An electron and a repulsive charge in a spherical cavity with a harmonic potential: local-energy bounds

In effective atomic units, H = −½∇² + 1/r + 8r² acts in the 3D continuum region r < 1, with ψ = 0 at r = 1. Bound E, the lowest level with ℓ = 0, from both sides. Levels are counted within that sector.

Bounds, including intermediate ones, are rounded outwards (lower ones down, upper ones up). Gaps and shortfalls come from the printed numbers.

Since 1/r + 8r² ≥ 3.77, and the lowest level without it is at least 4.934, E ≥ 8.704.

Put r = x and write the radial function as f(x). On 0 < x < 1,
  Hf = [−x f″ − 2f′ + (2 + 16x³)f]/(2x).
The boundary condition is f(1) = 0. If f > 0 inside, E lies between the extremes of the local energy e = Hf/f (Barta). For e to stay finite, f needs f′(0) = f(0) (the cusp) and f″(1) = −2f′(1).

For f = a₀ + a₁x + a₂x² + a₃x³ that means a₀ − a₁ = 0, a₀ + a₁ + a₂ + a₃ = 0 and a₁ + 3a₂ + 6a₃ = 0, so f = 3 + 3x − 11x² + 5x³ = (1 − x)(3 + 6x − 5x²). Then e = (36 − 5x + 24x² + 48x³ − 40x⁴)/(3 + 6x − 5x²), which is least near x = 0.34 and greatest at x = 1, so 8.61 ≤ E ≤ 15.75.

Degree 6 allows:
  f = (1 − x)(1 + 2x − x² − 4x³ + 4x⁴ − x⁵) = 1 + x − 3x² − 3x³ + 8x⁴ − 5x⁵ + x⁶,
  f′ = 1 − 6x − 9x² + 32x³ − 25x⁴ + 6x⁵,
  f″ = −6 − 18x + 96x² − 100x³ + 30x⁴,
  2x·Hf = 20x + 30x² − 150x³ + 182x⁴ − 100x⁵ − 46x⁶ + 128x⁷ − 80x⁸ + 16x⁹,
  e = (10 + 25x − 50x² + 41x³ − 9x⁴ − 32x⁵ + 32x⁶ − 8x⁷)/(1 + 2x − x² − 4x³ + 4x⁴ − x⁵).
Expand both polynomials in x^j(1 − x)^(7 − j):
j | numerator | denominator | ratio
0 | 10 | 1 | 10.00
1 | 95 | 9 | 10.56
2 | 310 | 32 | 9.69
3 | 516 | 56 | 9.21
4 | 505 | 53 | 9.53
5 | 272 | 28 | 9.71
6 | 75 | 8 | 9.38
7 | 9 | 1 | 9.00
The denominators are positive, so f has no other zero and e is a weighted mean of the ratios. Rows 7 and 1 prove 9.00 ≤ E ≤ 10.56. Subdivision sharpens that to 9.00 ≤ E ≤ 10.16, with e least at x = 1.

Degree 9 does better:
  f = (1 − x)(23 + 46x − 20x² − 67x³ + 3x⁴ + 81x⁵ − 42x⁶ − 6x⁷ + 6x⁸) = 23 + 23x − 66x² − 47x³ + 70x⁴ + 78x⁵ − 123x⁶ + 36x⁷ + 12x⁸ − 6x⁹,
  f′ = 23 − 132x − 141x² + 280x³ + 390x⁴ − 738x⁵ + 252x⁶ + 96x⁷ − 54x⁸,
  f″ = −132 − 282x + 840x² + 1560x³ − 3690x⁴ + 1512x⁵ + 672x⁶ − 432x⁷,
  2x·Hf = 442x + 432x² − 1126x³ − 1832x⁴ + 4266x⁵ − 3014x⁶ + 328x⁷ + 1812x⁸ − 1980x⁹ + 576x¹⁰ + 192x¹¹ − 96x¹²,
  e = (221 + 437x − 126x² − 1042x³ + 1091x⁴ − 416x⁵ − 252x⁶ + 654x⁷ − 336x⁸ − 48x⁹ + 48x¹⁰)/(23 + 46x − 20x² − 67x³ + 3x⁴ + 81x⁵ − 42x⁶ − 6x⁷ + 6x⁸).
Expand both polynomials in x^j(1 − x)^(10 − j):
j | numerator | denominator | ratio
0 | 221 | 23 | 9.6087
1 | 2647 | 276 | 9.5906
2 | 13752 | 1429 | 9.6235
3 | 40202 | 4189 | 9.5970
4 | 73387 | 7668 | 9.5706
5 | 87946 | 9164 | 9.5969
6 | 70215 | 7289 | 9.6330
7 | 37008 | 3855 | 9.6000
8 | 12586 | 1315 | 9.5711
9 | 2541 | 264 | 9.6250
10 | 231 | 24 | 9.6250
Rows 4 and 6, rounded outwards, prove 9.5705 ≤ E ≤ 9.6331. Subdivision sharpens that to 9.5966 ≤ E ≤ 9.6250, with e least near x = 0.38.

The next level in the sector is Δ ≈ 15.8 higher. Polynomials fitted to flatten e about a numerical solution's energy, checked exactly, give:
degree | lower | upper | gap/Δ | seconds
5 | 9.1 | 10.2 | 0.070 | 0.008
7 | 9.555 | 9.649 | 0.0059 | 0.01
9 | 9.5981 | 9.6024 | 2.7e-4 | 0.01
11 | 9.60014 | 9.60030 | 1.0e-5 | 0.02
14 | 9.60022034 | 9.60022063 | 1.8e-8 | 0.02

At E ≈ 9.600 the eigenfunction's series begins 1 + x − 2.87x² − 2.08x³ + 3.34x⁴ + 2.09x⁵, and f/23 begins 1 + x − 2.87x² − 2.04x³ + 3.04x⁴ + 3.39x⁵. The printed f of degree 9 has ⟨r⟩ ≈ 0.4936, against 0.4936 for the eigenfunction (both uncertified). Its bounds are 0.0018 Δ apart, while its mean energy is only 1.6e-8 Δ above E (from unrounded values). The comparison bound falls short of the best upper bound by 0.057 Δ (potential's minimum).

Local-energy bounds on the lowest level at four values of ℓ:
ℓ | lower | upper
0 | 9.600 | 9.601
1 | 14.904 | 14.905
2 | 21.712 | 21.713
3 | 29.792 | 29.793
So E lies below every level of ℓ = 1, 2 and 3.